Bose–Hubbard model on the breathing kagome lattice at fixed chemical potential: moment bootstrap

Each site of the infinite breathing kagome lattice (up and down triangles share corners) holds any number of bosons, n = b†b. A site has 2 up bonds and 2 down bonds.
H = −Σ_up (b_i†b_j + h.c.) − ¼ Σ_down (b_i†b_j + h.c.) + (3/2) Σ n_i(n_i − 1) − ½ Σ n_i.
Bound e, the lowest energy per site over all particle numbers.

Bounds and proved ranges are rounded outwards (lower ends down, upper ends up). Gaps come from the rounded bounds.

For a first lower bound, dropping (b_i − b_j)†(b_i − b_j) ≥ 0 from every bond leaves (3/2)n(n − 1) − 3n on each site. For n = 0, 1, 2, … this convex function starts 0, −3, −3, 0, so e ≥ −3.

Trial states give the upper bounds −2.016 from a mean-field product with ⟨n⟩ = 1.26 and |⟨b⟩| = 1.06; −2.115 from a product of clusters of 3 sites.

The bootstrap works with the moments of a large periodic lattice's ground state, which stays a ground state when averaged over the space group, complex conjugation and the global phase. Let 1 be a neighbour of site 0 across an up bond and 2 be a neighbour across a down bond, and average over the choices. Then
e = −½⟨n⟩ + (3/2)⟨b†²b²⟩ − 2⟨b₀†b₁⟩ − ½⟨b₀†b₂⟩.
Minimizing this under constraints that the ground state obeys gives a lower bound. For any operators O, the matrix ⟨O†O′⟩ is positive (positivity), and ⟨[H, O]⟩ = 0 (stationarity). As no O can lower the energy, the matrix G(O, O′) = ½⟨O†[H, O′] + O′†[H, O]⟩ is positive too (stability). For example,
G(b, b) = ½⟨n⟩ − 3⟨b†²b²⟩ + 2⟨b₀†b₁⟩ + ½⟨b₀†b₂⟩
G(b†, b†) = −1/2 + (11/2)⟨n⟩ + 3⟨b†²b²⟩ − 2⟨b₀†b₁⟩ − ½⟨b₀†b₂⟩
G(n, n) = 2⟨b₀†b₁⟩ + ½⟨b₀†b₂⟩
G(b², b²) = −2⟨b†²b²⟩ − 6⟨b†³b³⟩ + 4⟨b₀†²b₀b₁⟩ + ⟨b₀†²b₀b₂⟩
G(b†b², b†b²) = −(5/2)⟨b†²b²⟩ − (17/2)⟨b†³b³⟩ − 3⟨b†⁴b⁴⟩ + 4⟨b₀†²b₀b₁⟩ + ⟨b₀†²b₀b₂⟩ + 2⟨b₀†³b₀²b₁⟩ + ½⟨b₀†³b₀²b₂⟩
G(b†², b†²) = 4 + 44⟨n⟩ + 38⟨b†²b²⟩ + 6⟨b†³b³⟩ − 8⟨b₀†b₁⟩ − 2⟨b₀†b₂⟩ − 4⟨b₀†²b₀b₁⟩ − ⟨b₀†²b₀b₂⟩
G(b, b†b²) = −(5/2)⟨b†²b²⟩ − 3⟨b†³b³⟩ + 2⟨b₀†²b₀b₁⟩ + ½⟨b₀†²b₀b₂⟩

The first rung is positivity for the operators 1, b₀², b₀³, and b, b† and n on site 0 and its 4 neighbours. Later rungs add stationarity and stability, which grow with the moments in use, and these groups of operators with their adjoints (not counting any that the first rung has):
hops (8 operators): b_i†b_j, n_j on bonds at site 0
far (44 operators): b within three steps
two-step (28 operators): b_i†b_k for two-step paths that contain site 0, other than the hops
cubics (42 operators): b_i, n_i b_i, n_i b_j, b_i†b_j² on the hops' bonds
pairs (17 operators): b_i², b_i b_j there
quartics (25 operators): b_i†²b_i², b_i†²b_i b_j, n_i n_j there
integers: ⟨O†(n₀ − m)(n₀ − m − 1)O′⟩ is positive, for m = 0…3 and O of degree 2 or less
Each dual certificate is checked in interval arithmetic. Its residual is controlled by a priori bounds ⟨b†ᵏbᵏ⟩ ≤ 2.0, 2.0, 2.4, 3.3, … for k = 1, 2, …, which follow from G(bᵏ, bᵏ) ≥ 0.

Each row keeps the earlier constraints. Where there was a choice, the first column shows the gap that each candidate would leave, and the best was taken. Gaps to −2.115 are relative to the size of the best trial state's hopping energy, which is 2.87.
gap if added | added | moments | largest matrix | e ≥ | gap | seconds (other candidates excluded)
– | first rung | 11 | 6 | −3.376 | 44% | 0.03
– | stationarity and stability | 22 | 6 | −3.376 | 44% | 0.02
hops 7.5%, far 44%, two-step 13%, cubics 8.8%, pairs 44%, quartics 34%, integers 31% | hops | 114 | 14 | −2.331 | 7.5% | 0.05
far 7.5%, two-step 6.0%, cubics 4.6%, pairs 5.5%, quartics 3.9%, integers 7.5% | quartics | 283 | 39 | −2.228 | 3.9% | 0.2
far 3.9%, two-step 2.8%, cubics 3.4%, pairs 3.9%, integers 3.9% | two-step | 510 | 67 | −2.195 | 2.8% | 0.4
far 2.8%, cubics 2.4%, pairs 2.8%, integers 2.8% | cubics | 842 | 67 | −2.184 | 2.4% | 1
far 1.8%, pairs 2.4%, integers 2.4% | far | 1541 | 67 | −2.166 | 1.8% | 9
pairs 1.8%, integers 1.8% | pairs | 1541 | 67 | −2.166 | 1.8% | 8
– | integers | 1563 | 67 | −2.166 | 1.8% | 9
The last rung has 215 stationarity equations. Its gap is 4.6%* without quartics, 4.1% without stability, 2.7% without cubics, 2.4% without two-step, 2.4% without hops, 2.4% without far, 1.9% without stationarity and still 1.8% without integers or without pairs. An asterisk means that the solver stalled short of the optimum, and the entry is the best that was certified with those constraints or some of them.

Some optimal moments of the first and last rungs follow. They are uncertified, and quantities at an optimum use their unrounded values. Extremizing a moment on the last rung, with the energy held below the best trial state's, proves a range for it. A dash marks a first-rung moment that isn't in e, or a range that wasn't calculated.
moment | first rung | last rung | proved range
⟨n⟩ | 1.50 | 1.29 | 1.20 to 1.38
⟨b†²b²⟩ | 0.75 | 0.92 | 0.76 to 1.09
⟨b₀†b₁⟩ | 1.50 | 1.18 | 1.09 to 1.27
⟨b₀†b₂⟩ | 1.500 | 1.067 | –
⟨n₀n₁⟩ | – | 1.495 | –
⟨b†³b³⟩ | – | 0.332 | –
At the last optimum, G(b, b†b²)² ≤ G(b, b) G(b†b², b†b²) reads 0.548² ≤ 0.787 × 1.51. The density is strictly between 1 and 2, which excludes a Mott insulator of integer filling. Maximizing e under the same constraints, with no trial state, gives e ≤ −1.172. In all, −2.166 ≤ e ≤ −2.115. Fitted to the last rung's moments, the operator A ≈ b₀ + 0.52n₀b₀ − 0.52 Σ_up b_j − 0.095 Σ_down b_j + 0.027n₀ Σ_up b_j + 0.0056n₀ Σ_down b_j − 0.17 Σ_up n_j b_j − 0.0093 Σ_down n_j b_j has ⟨A†A⟩ = 0.00083 before rounding, against 1.3 for its first term alone, so its square is a nearly tight constraint.

With stationarity, stability, hops, quartics and two-step added, at other chemical potentials:
coefficient of Σ n | e ≥ | trial state's e | ⟨n⟩
1 | −0.667 | −0.603 | 0.52 to 0.87
1/4 | −1.328 | −1.256 | 0.78 to 1.15
−5/4 | −3.264 | −3.174 | 1.32 to 1.68
−2 | −4.530 | −4.430 | 1.58 to 1.94